Ising square-lattice fragment of seven spins with a uniform cavity mode

With Pauli matrices X, Y, Z, and no cut-off on the quanta, whose energy is the unit,
H = h + a†a + gV(a + a†), g = 0.3,
h = X₁ + X₂ + X₃ + X₄ + X₅ + X₆ + X₇ − 0.25(Z₁Z₂ + Z₂Z₃ + Z₂Z₅ + Z₂Z₇ + Z₃Z₄ + Z₄Z₅ + Z₅Z₆ + Z₆Z₇),
V = Z₁ + Z₂ + Z₃ + Z₄ + Z₅ + Z₆ + Z₇.
Enclose the lowest energy E.

Bounds are rounded outwards (lower ones down, upper ones up). Gaps come from the printed numbers.

h has the lowest level −7.129. With |A|² = A†A, dropping |a + gV|² leaves h − 0.09V² ≥ −8.732, where
V² = 7 + 2(Z₁Z₂ + Z₁Z₃ + Z₁Z₄ + Z₁Z₅ + Z₁Z₆ + Z₁Z₇ + Z₂Z₃ + Z₂Z₄ + Z₂Z₅ + Z₂Z₆ + Z₂Z₇ + Z₃Z₄ + Z₃Z₅ + Z₃Z₆ + Z₃Z₇ + Z₄Z₅ + Z₄Z₆ + Z₄Z₇ + Z₅Z₆ + Z₅Z₇ + Z₆Z₇).
The bound ignores the commutators
C = [h, V] = −2i(Y₁ + Y₂ + Y₃ + Y₄ + Y₅ + Y₆ + Y₇),
D = [V, C] = −4(X₁ + X₂ + X₃ + X₄ + X₅ + X₆ + X₇),
C†C = 28 + 8(Y₁Y₂ + Y₁Y₃ + Y₁Y₄ + Y₁Y₅ + Y₁Y₆ + Y₁Y₇ + Y₂Y₃ + Y₂Y₄ + Y₂Y₅ + Y₂Y₆ + Y₂Y₇ + Y₃Y₄ + Y₃Y₅ + Y₃Y₆ + Y₃Y₇ + Y₄Y₅ + Y₄Y₆ + Y₄Y₇ + Y₅Y₆ + Y₅Y₇ + Y₆Y₇).

Eigenstates have ⟨[H, Va]⟩ = ⟨(C − V)a − gV²⟩ = 0. Adding cg times this and its adjoint turns the square into |a + g(1 − c)V − gcC|², and leaves h − g²[(1 + c²)V² − c(1 − c)D + c²C†C]. Its lowest level, a lower bound on E for any c, is at least −8.657 at c = 0.05, −8.612 at 0.1, −8.599 at 0.15, −8.620 at 0.2 and −8.679 at 0.25 (near the best of eleven values tried, 50 ms in all). For c = 0.15 the operator is
h − 0.092025V² + 0.011475D − 0.002025C†C = −0.700875 + 0.9541(X₁ + X₂ + X₃ + X₄ + X₅ + X₆ + X₇) − 0.0162(Y₁Y₂ + Y₁Y₃ + Y₁Y₄ + Y₁Y₅ + Y₁Y₆ + Y₁Y₇ + Y₂Y₃ + Y₂Y₄ + Y₂Y₅ + Y₂Y₆ + Y₂Y₇ + Y₃Y₄ + Y₃Y₅ + Y₃Y₆ + Y₃Y₇ + Y₄Y₅ + Y₄Y₆ + Y₄Y₇ + Y₅Y₆ + Y₅Y₇ + Y₆Y₇) − 0.43405(Z₁Z₂ + Z₂Z₃ + Z₂Z₅ + Z₂Z₇ + Z₃Z₄ + Z₄Z₅ + Z₅Z₆ + Z₆Z₇) − 0.18405(Z₁Z₃ + Z₁Z₄ + Z₁Z₅ + Z₁Z₆ + Z₁Z₇ + Z₂Z₄ + Z₂Z₆ + Z₃Z₅ + Z₃Z₆ + Z₃Z₇ + Z₄Z₆ + Z₄Z₇ + Z₅Z₇).

The adiabatic bound works with the coordinate q = (a + a†)/2 instead. The zero-point energy of an oscillator of frequency κ gives a†a ≥ (1 − κ²)q² − (1 − κ)/2, and what is left can be minimized at each q. The lowest level of h + 0.6qV is concave in q, so it lies above its chords, and its slope is at most 4.2 in size. At q = 0, ±0.4, …, ±2.8 it is at least −7.129, −7.507, −8.409, −9.576, −10.89, −12.295, −13.762, −15.272. With κ = 0.1 the worst piece is −5.27 − 3.5125q + 0.99q² − 0.45, at q ≈ 1.774, so E ≥ −8.836. A finer and wider grid gives −8.827 at κ = 0.1, and a coherent state at q = 1.7 gives E ≤ −8.343.

Ritz gives −7.505 with 1 quantum, −7.760 with 2, −8.133 with 4, −8.385 with 8 and −8.4051818 with 16. From below, E ≥ x if every 128×128 pivot Fₙ = h + n − x − (n + 1)g²VFₙ₊₁⁻¹V is positive, where a completed square shows Fₙ ≥ n/2 for large n. With that and Ritz at 31 quanta, E is in [−8.4051835, −8.4051833] (0.6 s). Relative to the shift from h's level (≈ 1.28) the gaps are 26% (square), 15% (commutator) and 33% (adiabatic).

uncertified means | h | V² | D | C†C
lowest level at c = 0 | −6.09 | 29.31 | 19.88 | 11.18
at c = 0.15 | −5.84 | 32.00 | 18.37 | 13.46
Ritz state, with ⟨a†a⟩ ≈ 2.9 | −5.41 | 34.68 | 16.18 | 25.87

As g varies, with the lower bounds on the left:
g | square | commutator (c) | adiabatic (κ) | E | coherent state
0.075 | −7.186 | −7.168 (0.25) | −7.172 (0.92) | [−7.153, −7.152] | −7.128
0.15 | −7.379 | −7.305 (0.25) | −7.317 (0.65) | [−7.241, −7.240] | −7.128
0.225 | −7.803 | −7.660 (0.25) | −7.718 (0.25) | [−7.486, −7.485] | −7.280
0.3 | −8.732 | −8.599 (0.15) | −8.827 (0.1) | [−8.406, −8.405] | −8.343
0.45 | −13.110 | −13.054 (0.05) | −13.452 (0.05) | [−12.972, −12.971] | −12.953
0.6 | −20.359 | −20.324 (0.03) | −20.765 (0) | [−20.272, −20.271] | −20.251